Barta's bound for the Heisenberg model on an 18-site fragment of the honeycomb lattice

For 18 spins 1/2, H = Σ Sᵢ·Sⱼ over 19 bonds: 1–2, 2–3, 2–6, 3–7, 4–5, 4–8, 5–9, 7–8, 7–10, 8–11, 9–12, 10–14, 11–12, 11–15, 12–16, 13–17, 14–15, 16–17, 17–18. Bound the lowest energy E with total Sᶻ = 0, and the step from E to the lowest energy with Sᶻ = 1.

Bounds are rounded outwards (lower ones down, upper ones up) unless marked “about”. Errors and the step's range come from the printed bounds.

Rotating the sublattice {1,3,5,6,8,10,12,15,17} by π about z (Marshall) makes every exchange element −1/2, so E ≥ min Hψ/ψ for any ψ > 0 on the 48,620 configurations with 9 spins down. By Lieb–Mattis the ground state has spin (9 − 9)/2 = 0, so E is its energy. If a counts antiparallel bonds, ψ = 1 has Hψ/ψ = 4.75 − a. As a is at most 19 and averages 19×2×9×9/(18×17) = 171/17, −14.25 ≤ E ≤ −5.308.

Take ψ = tᵃ with t = 1.35. Exchanging an antiparallel bond's spins adds −½t^(the change in a) to the diagonal energy. The worst configuration at each a:
a | configurations | down spins of the worst | Hψ/ψ
19 | 2 | {1,3,5,6,8,10,12,15,17} | −4.75 − ½(8t⁻² + 8t⁻³ + 3t⁻⁴) ≥ −9.023
17 | 36 | {1,4,6,7,9,11,14,16,17} | −3.75 − ½(4 + 2t⁻¹ + 4t⁻² + 4t⁻³ + 3t⁻⁴) ≥ −8.853
16 | 164 | {1,5,6,7,8,10,12,15,17} | −3.25 − ½(t³ + 3 + t⁻¹ + 6t⁻² + 4t⁻³ + t⁻⁴) ≥ −8.961
15 | 568 | {1,3,5,6,10,11,12,15,17} | −2.75 − ½(t⁴ + 2 + 4t⁻¹ + 6t⁻² + 2t⁻³) ≥ −8.945
14 | 1676 | {1,5,6,7,8,11,14,16,17} | −2.25 − ½(3t + 6 + 2t⁻¹ + 3t⁻²) ≥ −8.839
13 | 3736 | {1,4,6,7,8,9,14,16,17} | −1.75 − ½(t⁴ + 2t + 6 + 2t⁻¹ + 2t⁻²) ≥ −9.051
12 | 6104 | {1,5,6,7,8,10,11,16,17} | −1.25 − ½(t³ + t² + 3t + 6 + t⁻²) ≥ −8.691
11 | 8176 | {1,6…12,17} | −0.75 − ½(3t³ + 2t² + t + 2 + 2t⁻² + t⁻³) ≥ −8.690
10 | 8760 | {2,3,4,5,9,14,15,16,17} | −0.25 − ½(3t³ + t² + 2t + 4) ≥ −8.202
9 | 7892 | {1,6…13} | 0.25 − ½(4t³ + 3t² + 2) ≥ −8.405
8 | 5892 | {2,3,5,9,11…15} | 0.75 − ½(t⁴ + 2t³ + 3t² + 2) ≥ −7.105
7 | 3440 | {1,2,3,5,9,11,12,13,15} | 1.25 − ½(t⁴ + 2t³ + 4t²) ≥ −6.517
6 | 1516 | {1,2,4,5,6,8,11,13,15} | 1.75 − ½(2t⁴ + t³ + 3t²) ≥ −5.536
5 | 504 | {1,2,6,10,11,12,14,15,16} | 2.25 − ½(t⁴ + 4t³) ≥ −4.332
4 | 128 | {1,2,4,5,6,8,9,11,12} | 2.75 − ½(t⁴ + 3t³) ≥ −2.602
3 | 26 | {1…9} | 3.25 − ½(t⁴ + 2t³) ≥ −0.872
So E ≥ −9.051. Raising t worsens the row a = 13, and lowering it a = 19. Numerically, those values of a hold 15% and 7.8% of the true state's weight.

For comparison, H is the sum of the stars of 1, 2 and 3 bonds around {1,3,5,6,8,10,12,15,17}, with the minima −(1 + 2)/4, −(2 + 2)/4 and −(3 + 2)/4, so E ≥ −2×0.75 − 4×1 − 3×1.25 = −9.25.

The eigenvector certifies −7.76743 ≤ E ≤ −7.76742. Barta's and Rayleigh's bounds, each optimized, with parameters counted after symmetry and errors relative to that upper end:
  tᵃ (1 parameter, 0.1 s): −9.041 (16%) and −7.448 (4.1%)
  a factor per bond (9 parameters, 0.2 s): −8.521 (9.7%) and −7.526 (3.1%)
  + pairs at distance 2 (21 parameters, 0.4 s): −8.292 (6.8%) and −7.636 (1.7%)
  + all pairs (57 parameters, 2 s): −8.047 (3.6%) and −7.717 (0.65%)
Rayleigh's best t is about 1.601, and at its unrounded value Barta's bound is about −12.8.

With 8 spins down, such functions give [−8.03, −7.704]. So by them alone the singlet–triplet gap lies between −8.03 + 7.717 = −0.313 and −7.704 + 8.047 = 0.343, which doesn't even show its sign. That sector's eigenvector certifies [−7.74197, −7.74196], and the two eigenvectors narrow the difference to [0.02545, 0.02547].